Classical Heisenberg spins on the triangular lattice, with J₁ and J₂

The infinite triangular lattice consists of the integer points (x, y), with metric R² = x² + xy + y². Each site has a classical unit vector S in three dimensions, and H = Σ J Sᵢ·Sⱼ, counting each pair once, with couplings labelled by symmetry class.

class | R² | example | pairs per site
1 | 1 | (0,0) to (1,0) | 3
2 | 3 | (0,0) to (1,1) | 3

Bound the ground-state energy per site, E₀, for (J₁, J₂) = (10, −3), (−3, 1), (3, 2) and (−4, 1).

The Luttinger–Tisza method relaxes |S| = 1 on every site to ⟨|S|²⟩ = 1 on average. The energy is then a quadratic form in Fourier modes, so E₀ ≥ min λ(k), where λ is Λ = ½ Σ J e^(ik·r), summed over the separations r. Here k·r = ux + vy.
Λ = J₁(cos u + cos(u−v) + cos v) + J₂(cos(2u−v) + cos(u+v) + cos(u−2v))

Symmetric points of the zone give:
k₁ = (0°, 0°): 3J₁ + 3J₂
k₂ = (180°, 0°): −J₁ − J₂
k₃ = (−120°, 120°): (6J₂ − 3J₁)/2

For (10, −3), in terms of each class's mean C = ⟨Sᵢ·Sⱼ⟩, the energy per site is E = 30C₁ − 9C₂ ≥ −39. A squared sum of the spins a, b, c, … of a cluster is never negative, and averaging it over the cluster's symmetry images constrains these means. Brackets give the classes of its pairs.
On the equilateral triangle a (0,0), b (1,0), c (0,1) [all pairs in class 1], ⟨|a + b + c|²⟩ = 3 + 6C₁, so L₁ = 1 + 2C₁ ≥ 0. So E + 24 = 15L₁ + 9(1 − C₂) ≥ 0.
In floating point, λ = 21, −7, −24 at the symmetric points. The least found is −24, at k₃.
Coplanar spins at azimuth k·r on the site at r, with k = (120°, −120°), all at polar angle 90° (as whenever none is given), have C = (−1/2, 1) and E = −24. So E₀ = −24. Relative to the size of the upper bound, the gaps were 63% (bonds) and 0 (squares). The lower bound used only ⟨|S|²⟩ = 1, so it holds for every mode. The uniform mode has eigenvalue 21, so at magnetization M, E ≥ −24 + 45M², and a field h ≥ 90, which adds −hM, saturates the spins.

For (−3, 1), E = −9C₁ + 3C₂ ≥ −12.
On the rhombus a (0,0), b (1,0), c (0,1), d (1,1) [ab, ac, bc, bd, cd in class 1; ad in 2], ⟨|b + c − a − d|²⟩ = 4 − 6C₁ + 2C₂, so L₂ = 2 − 3C₁ + C₂ ≥ 0. So E + 6 = 3L₂ ≥ 0.
Here λ = −6, 2, 15/2 at the symmetric points. The least found is −6, at k₁.
Collinear spins with k = (0°, 0°) have C = (1, 1) and E = −6. So E₀ = −6. The gaps were 100% (bonds) and 0 (squares).

For (3, 2), E = 9C₁ + 6C₂ ≥ −15.
On the centred triangle a (1,−1), b (−1,0), c (0,0), d (0,1) [ac, bc, cd in 1; ab, ad, bd in 2], ⟨|a + b + c + d|²⟩ = 4 + 6C₁ + 6C₂, so L₃ = 2 + 3C₁ + 3C₂ ≥ 0.
On the sites of L₂, ⟨|a + b + c + d|²⟩ = 4 + 10C₁ + 2C₂, so L₄ = 2 + 5C₁ + C₂ ≥ 0. So E + 5 = (7/4)L₃ + (3/4)L₄ ≥ 0.
Here λ = 15, −5, 3/2 at the symmetric points. The least found is −5, at k₂.
Collinear spins with k = (180°, 0°) have C = (−1/3, −1/3) and E = −5. So E₀ = −5. The gaps were 200% (bonds) and 0 (squares).

For (−4, 1), E = −12C₁ + 3C₂ ≥ −15. Better, E + 9 = 3L₂ + 3(1 − C₁) ≥ 0.
Here λ = −9, 3, 9 at the symmetric points. The least found is −9, at k₁.
Collinear spins with k = (0°, 0°) have C = (1, 1) and E = −9. So E₀ = −9. The gaps were 67% (bonds) and 0 (squares).